Stability against breakup of charges (+5, −1, −2, −2) of masses (∞, 2, 2, 1)

Four point charges move in continuous three-dimensional space, with H = Σ pᵢ²/2mᵢ + Σᵢ<ⱼ qᵢqⱼ/rᵢⱼ and ħ = 1. Particles 1 to 4 have charges +5, −1, −2, −2 and masses ∞, 2, 2, 1. E is the bottom of the spectrum. Labels such as 12 name groups of particles. Is there a bound state, and by how much?

All bounds are rounded outwards (lower ones down, upper ones up). Percentages come from the printed numbers and, except the first trial function's, are rounded down.

By the HVZ theorem the continuum starts at the lowest breakup into two fragments. A trial energy proves binding only against lower bounds on those. A fragment with no attraction counts as 0, and a pair with attraction −g/r and ν = 1/mᵢ + 1/mⱼ has −g²/(2ν). Triples are bounded below by a verified local energy (Barta) or by their pairs. Upper bounds come from Gaussians or from their own breakups. Rounded outwards:
12: g = 5, ν = 0.5, energy −25
13: g = 10, ν = 0.5, energy −100
14: g = 10, ν = 1, energy −50
123: [−111.128, −110.644], at least 10% below its pair 13
124: [−63.593, −63.426], at least 26% below its pair 14
134: [−121.754, −121.505], at least 21% below its pair 13

The breakups are:
fragments | their charges | energy
134 + 2 | +1, −1 | [−121.754, −121.505]
123 + 4 | +2, −2 | [−111.128, −110.644]
13 + 24 | +3, −3 | −100
124 + 3 | +2, −2 | [−63.593, −63.426]
14 + 23 | +3, −3 | −50
12 + 34 | +4, −4 | −25
234 + 1 | −5, +5 | 0
The lowest is 134 + 2. If the lowest breakup has oppositely charged fragments, their 1/r tail binds them. Here every breakup is of that type. So the system is bound whatever a trial function gives.

A first trial function is exp(−Σ aᵢⱼrᵢⱼ²), with a₁₂ = 3.5, a₁₃ = 110, a₁₄ = 11 and the rest zero. Its kinetic energy is (3/2)Σaν ≈ (3/2)(3.5 × 0.5 + 110 × 0.5 + 11 × 1) ≈ 101.6. Each ⟨1/r⟩ is √(8/(πΩ)), where Ω is the pair's resistance in a network of conductances aᵢⱼ: Ω₁₂ = 0.2857, Ω₁₃ = 0.009091, Ω₁₄ = 0.09091, Ω₂₃ = 0.2948, Ω₂₄ = 0.3766, Ω₃₄ = 0.1000. The potential energy is −5 × 2.985 − 10 × 16.74 − 10 × 5.293 + 2 × 2.939 + 2 × 2.600 + 4 × 5.046 ≈ −204.0. The total, about −102.4, is 16% short of −121.754.

Sums of such Gaussians, with every aᵢⱼ locally optimized as a random search adds terms, under a growing cap on their widths, give in ball arithmetic the upper bounds U. Margins are relative, and rounded down.
Gaussians | U | margin below −121.754 | below −121.505 (no proof) | seconds
1 | −102.4 | −15.9% | −15.8% | 0.02
3 | −118.1 | −3.01% | −2.81% | 0.07
8 | −122.5 | 0.612% | 0.818% | 0.3
20 | −124.006 | 1.84% | 2.05% | 0.9
60 | −124.391 | 2.16% | 2.37% | 2.5
200 | −124.428 | 2.19% | 2.40% | 11

U first passes −121.754 with eight Gaussians. The system is bound, by at least 2.67. A separate splitting of H into triples gives E ≥ −125.34, so the binding energy is at most 3.84.

In the last trial state (⟨1/r⟩ is rounded so as to raise the energy, and ⟨r⟩ is uncertified):
pairs | qᵢqⱼ | ⟨1/r⟩ | ⟨r⟩ | ⟨r⟩ of the pair alone
12 | −5 | 5.4031 | 0.313 | 0.150
13 | −10 | 19.279 | 0.0789 | 0.0750
14 | −10 | 6.7566 | 0.236 | 0.150
23 | +2 | 4.6964 | 0.329 | –
24 | +2 | 3.3096 | 0.421 | –
34 | +4 | 5.6276 | 0.256 | –